The one-dimensional soft-Coulomb model of H–He–H

Four electrons on a continuous line repel by w(r) = 1/√(r² + 1), in atomic units. Fixed nuclei of charges 1, 2 and 1 at x = −4, 0 and 4 attract each with v(x) = −1/√((x + 4)² + 1) − 2/√(x² + 1) − 1/√((x − 4)² + 1). E is the lowest singlet, and E′ the lowest triplet. Nuclear repulsion is not included.

Bounds, including those on v, orbital energies and Onsager's cost, are rounded outwards (lower ones down, upper ones up). Gaps and the percentage recovered come from the printed numbers.

Cutting the line at ±13 with Neumann conditions can only lower E, and v ≥ −0.323 outside. With one, two, three or four electrons out there, their repulsion dropped and the rest bounded as below, the energy is at least −4.095 − 0.323 = −4.418, −3.287 − 2 × 0.323 = −3.933, −1.991 − 3 × 0.323 = −2.960 or −4 × 0.323 = −1.292. So a lower bound for |x| < 13 holds on the whole line, up to −4.418.

At the nuclei, v(0) = −1/√17 − 2 − 1/√17 = −2.485 and v(4) = −1/√65 − 2/√17 − 1 = −1.609. Inside the cuts, orbitals 1 to 6 have energies of at least −1.991, −1.435, −1.316, −1.106, −0.827, −0.631. Dropping w gives E ≥ −2 × 1.991 − 2 × 1.435 = −6.852.

Onsager: w is positive definite, so the four electrons with countercharges 0.9, 1.5 and 0.9 at −4, 0 and 4 have energy ≥ 0, self-terms included. In place of their repulsion, v becomes −0.1/√((x + 4)² + 1) − 0.5/√(x² + 1) − 0.1/√((x − 4)² + 1), at a cost of ½(4 + 0.9² + 1.5² + 0.9²)w(0) + 2.7w(4) + 0.81w(8) ≤ 4.691. The new levels inside the cuts give E ≥ −2 × 0.351 − 2 × 0.165 − 4.691 = −5.723, recovering 51% of w's effect (about 2.20).

A preliminary trial state gives E ≤ −4.64. Bazley's inequality w ≥ P[P(w + c)⁻¹P]⁻¹P − c holds for any projection P and shift c > 0. If P keeps the orbital products with energy under the cutoff −4.64 + 6c, all others stay at or above −4.64, and a finite matrix gives the bound. Projected singly, the pairs in the orbitals (1,1,2,2), even or odd under exchange, would trade means for harmonic means:
pair | number | ⟨w⟩ | 1/⟨1/(w + 0.02)⟩ − 0.02
(1,1) even | 1 | 0.743 | 0.671
(1,2) odd | 3 | 0.443 − 0.060 ≈ 0.383 | 0.329
(1,2) even | 1 | 0.443 + 0.060 ≈ 0.503 | 0.395
(2,2) even | 1 | 0.438 | 0.296
First order is about −6.852 + 0.743 + 3 × 0.383 + 0.503 + 0.438 ≈ −4.019. The cutoff −4.52 keeps 189 singlets and gives −4.670. The best trial state's main configurations in the first eight orbitals have these uncertified weights.
orbitals | energy | in that matrix's lowest state | in the best trial state
(1,1,3,3) | −2 × 1.991 − 2 × 1.316 = −6.614 | 0.3401 | 0.3334
(1,1,2,4) | −2 × 1.991 − 1.435 − 1.106 = −6.523 | 0.2562 | 0.2556
(1,1,2,2) | −2 × 1.991 − 2 × 1.435 = −6.852 | 0.2112 | 0.2116
(1,1,3,5) | −2 × 1.991 − 1.316 − 0.827 = −6.125 | 0.0816 | 0.0811
(1,1,4,4) | −2 × 1.991 − 2 × 1.106 = −6.194 | 0.0683 | 0.0679
(1,1,2,6) | −2 × 1.991 − 1.435 − 0.631 = −6.048 | 0.0143 | 0.0144
(1,1,4,6) | −2 × 1.991 − 1.106 − 0.631 = −5.719 | 0.0060 | 0.0060
all others | – | 0.0223 | 0.0300

Rayleigh–Ritz with walls at ±13 gives upper bounds, and gaps are relative to w's effect, 2.20.
c | cutoff | Neumann states | lower | upper | gap | time
0.02 | −4.52 | 189 | −4.670 | −4.650 | 0.91% | 0.12 s
0.15 | −3.74 | 538 | −4.6607 | −4.6538 | 0.31% | 0.26 s
0.3 | −2.84 | 1401 | −4.6575 | −4.6546 | 0.13% | 1.5 s
At the fixed cutoff −3.74, c = 0.0075 gives −4.6631, c = 0.075 gives −4.6617, c = 0.15 gives −4.6607 and c = 0.165 gives only the omitted states' −3.74 − 6 × 0.165 = −4.73. Altogether −4.6575 ≤ E ≤ −4.6546.

The same method encloses the other state.
state | bound without w (inside the cuts) | main orbitals and weight | lower | upper | minus E
lowest triplet | −6.733 | (1,1,2,3), 54% | −4.6572 | −4.6521 | [−0.0026, 0.0054]

Moving the three nuclei gives:
spacings | nuclear repulsion | that plus E | E′ − E (≥ 0 by Lieb–Mattis)
3, 3 | 4w(3) + w(6) = 1.4293 | [−3.5640, −3.5592] | [0.0229, 0.0348]
3.5, 3.5 | 4w(3.5) + w(7) = 1.2403 | [−3.5626, −3.5558] | [0.0017, 0.0154]
4, 4 | 4w(4) + w(8) = 1.09418 | [−3.5634, −3.5604] | [0, 0.0054]
4.5, 4.5 | 4w(4.5) + w(9) = 0.9782 | [−3.5714, −3.5643] | [0, 0.0083]
5.5, 5.5 | 4w(5.5) + w(11) = 0.8061 | [−3.5784, −3.5706] | [0, 0.0095]